Quenched free energy of a disordered Ising chain in a field

Ising spins ± sit on an infinite chain. A step adds a spin, with weight x if it equals the last one, times u if it is + or v if it is −. Steps are independently of type A with (u, v) = (4, 1) or B with (u, v) = (1, 4), with probabilities 4/5 and 1/5, and x = 4 throughout. Bound γ = lim ⟨ln Z⟩/N = −βf per step.

Bounds are rounded outwards (lower ones down, upper ones up), as are the least and greatest ratios below. Gaps come from the printed numbers.

The state is the last spin, + or −. From the old state (row) to the new (column), the transfer matrices are A = [16 1; 4 4] and B = [4 4; 1 16].

By Jensen, averaging Z itself bounds γ from above: (4/5)A + (1/5)B = [68 8; 17 32]/5 has the characteristic polynomial 5λ² − 100λ + 408 and top eigenvalue (50 + 2√115)/5 ≈ 14.2895, so γ ≤ 2.6596. Multiplying each type's matrix by some c > 0 only adds ⟨ln c⟩ to γ, but can improve this annealed bound (Morita). Annealing shifts the types' frequencies to 0.906 and 0.094, and c = (1, 2) counters that. It gives [72 12; 18 48]/5, with eigenvalue (60 + 6√10)/5 ≈ 15.7947, and subtracting (1/5) ln 2 leaves γ ≤ 2.6211. Such weights on runs of 2, 3 and 4 steps give 2.6138, 2.61290 and 2.612750. From below, ln Z is convex in the entries' logarithms, so each entry may be replaced by its geometric mean: [12.12573 1.319508; 3.031433 5.278032] has eigenvalue 12.6671, and γ ≥ 2.5390.

End the product of matrices with the column e = (3, 1), which doesn't change γ. A step M after the k steps W multiplies Z by a weighted mean of the ratios of WMe's components to We's, whatever came earlier. So the mean logarithms of the least and greatest ratio bound γ.
k = 0: Ae = (49, 16): 16 to 49/3; Be = (16, 19): 16/3 to 19. So (4/5) ln 16 + (1/5) ln(16/3) ≤ γ ≤ (4/5) ln(49/3) + (1/5) ln 19, or 2.552 ≤ γ ≤ 2.824.
k = 1: AAe = (800, 260): 65/4 to 800/49; ABe = (275, 140): 275/49 to 35/4; BAe = (260, 305): 305/19 to 65/4; BBe = (140, 320): 35/4 to 320/19. So (16/25) ln(65/4) + (4/25) ln(275/49) + (4/25) ln(305/19) + (1/25) ln(35/4) ≤ γ ≤ (16/25) ln(800/49) + (4/25) ln(35/4) + (4/25) ln(65/4) + (1/25) ln(320/19), or 2.591 ≤ γ ≤ 2.694.
k = 2: AAAe = (13060, 4240): 212/13 to 653/40; AABe = (4540, 1660): 227/40 to 83/13; ABAe = (4465, 2260): 113/7 to 893/55; ABBe = (2560, 1840): 512/55 to 92/7; BAAe = (4240, 4960): 992/61 to 212/13; BABe = (1660, 2515): 83/13 to 503/61; BBAe = (2260, 5140): 257/16 to 113/7; BBBe = (1840, 5260): 92/7 to 263/16. So 2.604 ≤ γ ≤ 2.643.
k = 3: AAAAe = (213200, 69200): 865/53 to 16.325; AAABe = (74300, 24800): 5.689 to 310/53; AABAe = (73700, 26900): 1345/83 to 16.234; AABBe = (42800, 17600): 9.427 to 880/83; ABAAe = (72800, 36800): 16.283 to 16.305; ABABe = (29075, 16700): 6.511 to 835/113; ABBAe = (41300, 29600): 370/23 to 16.133; ABBBe = (34700, 28400): 13.554 to 355/23; BAAAe = (69200, 80900): 16.310 to 865/53; BAABe = (24800, 31100): 310/53 to 6.271; BABAe = (26900, 40625): 16.153 to 1345/83; BABBe = (17600, 32000): 880/83 to 12.724; BBAAe = (36800, 83600): 16.264 to 16.284; BBABe = (16700, 41900): 835/113 to 8.152; BBBAe = (29600, 84500): 16.064 to 370/23; BBBBe = (28400, 86000): 355/23 to 16.350. The unrounded ratios give 2.609 ≤ γ ≤ 2.624.

Gaps are relative to the plain annealed bound's excess over the last row's midpoint, 0.0469.
k | sequences | γ ≥ | γ ≤ | gap | time
3 | 16 | 2.609 | 2.624 | 32% | <0.01 s
4 | 32 | 2.6115 | 2.6170 | 12% | <0.01 s
5 | 64 | 2.6122 | 2.6144 | 4.7% | <0.01 s
6 | 128 | 2.61256 | 2.61332 | 1.6% | <0.01 s
7 | 256 | 2.61266 | 2.61295 | 0.62% | <0.01 s
8 | 512 | 2.61269 | 2.61281 | 0.26% | <0.01 s
10 | 2,048 | 2.612718 | 2.612734 | 0.034% | 0.01 s
12 | 8,192 | 2.6127212 | 2.6127234 | 0.0047% | 0.05 s
14 | 32,768 | 2.61272164 | 2.61272196 | 0.00068% | 0.2 s

The periodic chain AABAA grows at 2.5809 per step, below γ. Long pure stretches, with eigenvalues 10 + 2√10 and 10 + 2√10, give 2.7927, above γ.